Three different atoms in a one-dimensional trap

Atoms A, B and C of masses 1, 1 and 3 move on a continuous line, each in a harmonic trap with ħ = ω = 1. Pairs repel by gδ(x − x′), with g(AB) = 10, g(AC) = 2 and g(BC) = 0.5. E is the third level of even parity of the internal motion, without the centre of mass's ½.

Bounds are rounded outwards (lower ones down, upper ones up). Gaps come from the printed numbers.

In mass-scaled coordinates this is a plane oscillator, where a pair of reduced mass μ makes a δ line of strength γ = g√μ: 10√(1/2) = 7.0711 for AB, 2√(3/4) = 1.7321 for AC and 0.5√(3/4) = 0.43301 for BC. Each ordering fills a wedge of angle φ, with cos²φ = (1/2) × (3/4)/1² = 3/8 (52.24°) for BAC, cos²φ = (1/2) × (3/4)/1² = 3/8 (52.24°) for ABC and cos²φ = (3/4) × (3/4)/3² = 1/16 (75.52°) for ACB. Free levels are 1, 3, 3, 3, 5, 5, 5, 5, …, and hard cores on all three pairs give 1 + 180°/52.24° in ABC, so 3 ≤ E ≤ 4.446.

In the free states with (2, 0), (1, 1) and (0, 2) quanta along and across AB, √π V = 7.0711 × [[1, 0, 0], [0, 0, 0], [0, 0, 1/2]] + 1.7321 × [[43/128, 0.0428, 45/128], [0.0428, 45/64, 0.2995], [45/128, 0.2995, 59/128]] + 0.43301 × [[43/128, −0.0428, 45/128], [−0.0428, 45/64, −0.2995], [45/128, −0.2995, 59/128]] ≈ [[7.798, 0.056, 0.761], [0.056, 1.522, 0.389], [0.761, 0.389, 4.534]], with eigenvalues 1.472, 4.412 and 7.970, so first order estimates 3 + 4.412/√π = 5.489, beyond even the hard-core value.

Weinstein weakens each line by letting it act on only n Hermite modes. With G their free resolvent, each negative eigenvalue of 1/γ + G(ε) is a level lifted above ε. Take ε = 3.24 and the mode exp(−x²/2), which leaves 2.74 for the motion across. On one line G = Γ(−1.12)/2Γ(−0.62) = −1.0706. Between lines √π G = Σⱼ C(2j, j) 4⁻ʲ cos²ʲφ/(2j + 1 − ε):
AB and AC: −1/2.24 − (3/16)/0.24 + (27/512)/1.76 + (135/8192)/3.76 + 0.00541/5.76 + …, so the whole series gives G = −0.6726
AB and BC: −1/2.24 − (3/16)/0.24 + (27/512)/1.76 + (135/8192)/3.76 + 0.00541/5.76 + …, so G = −0.6726
AC and BC: −1/2.24 − (1/32)/0.24 + (3/2048)/1.76 + 7.63×10⁻⁵/3.76 + 4.17×10⁻⁶/5.76 + …, so G = −0.3249.
On AB, AC and BC, 1/γ + G = [[0.1414 − 1.0706, −0.6726, −0.6726], [−0.6726, 0.5774 − 1.0706, −0.3249], [−0.6726, −0.3249, 2.3094 − 1.0706]], with eigenvalues −1.61, −0.015 and 1.44. Of four free levels under 3.24, two can stay, so E ≥ 3.24. At 3.29, [[−0.716, −0.591, −0.591], [−0.591, −0.280, −0.307], [−0.591, −0.307, 1.452]] lifts one of four, too few.

Rayleigh–Ritz with polynomials in each wedge's polar coordinates gives upper bounds. Gaps are relative to the shift from 3, about 0.892.
n | trial functions | lower | upper | gap | time
1 | hard cores | 3.24 | 4.45 | 136% | 0.12 s
2 | 19 | 3.890 | 3.978 | 9.9% | 0.13 s
4 | 61 | 3.89167 | 3.89209 | 0.047% | 0.16 s
8 | 127 | 3.89193 | 3.89205 | 0.013% | 0.23 s
16 | 271 | 3.892008 | 3.892045 | 0.0041% | 0.44 s
32 | 433 | 3.892032 | 3.892045 | 0.0015% | 1.1 s
So 3.892032 ≤ E ≤ 3.892045. Eight modes give 3.570 without AB (whose trial ⟨V⟩ is 0.194), 3.824 without AC (whose trial ⟨V⟩ is 0.087) and 3.884 without BC (whose trial ⟨V⟩ is 0.004).

The same methods enclose the other low levels of this symmetry.
level | free | bounds (lower at n = 8) | all cores hard
lowest | 1 | [2.3675, 2.3686] | 1 + 180°/75.52° ≈ 3.383 in ACB
second | 3 | [3.585153, 3.585162] | 1 + 180°/52.24° ≈ 4.446 in BAC
fourth | 3 | [4.2875, 4.2904] | 3 + 180°/75.52° ≈ 5.383 in ACB
fifth | 5 | [5.123269, 5.123270] | 1 + 360°/75.52° ≈ 5.767 in ACB
sixth | 5 | [5.544439, 5.544470] | 3 + 180°/52.24° ≈ 6.446 in BAC

Scaling all couplings:
g(AB), g(AC), g(BC) | lower at n = 16 | upper
1, 0.2, 0.05 | 3.2265895 | 3.2265945
5, 1, 0.25 | 3.688334 | 3.688373
20, 4, 1 | 4.087453 | 4.087473
100, 20, 5 | 4.3641998 | 4.3642002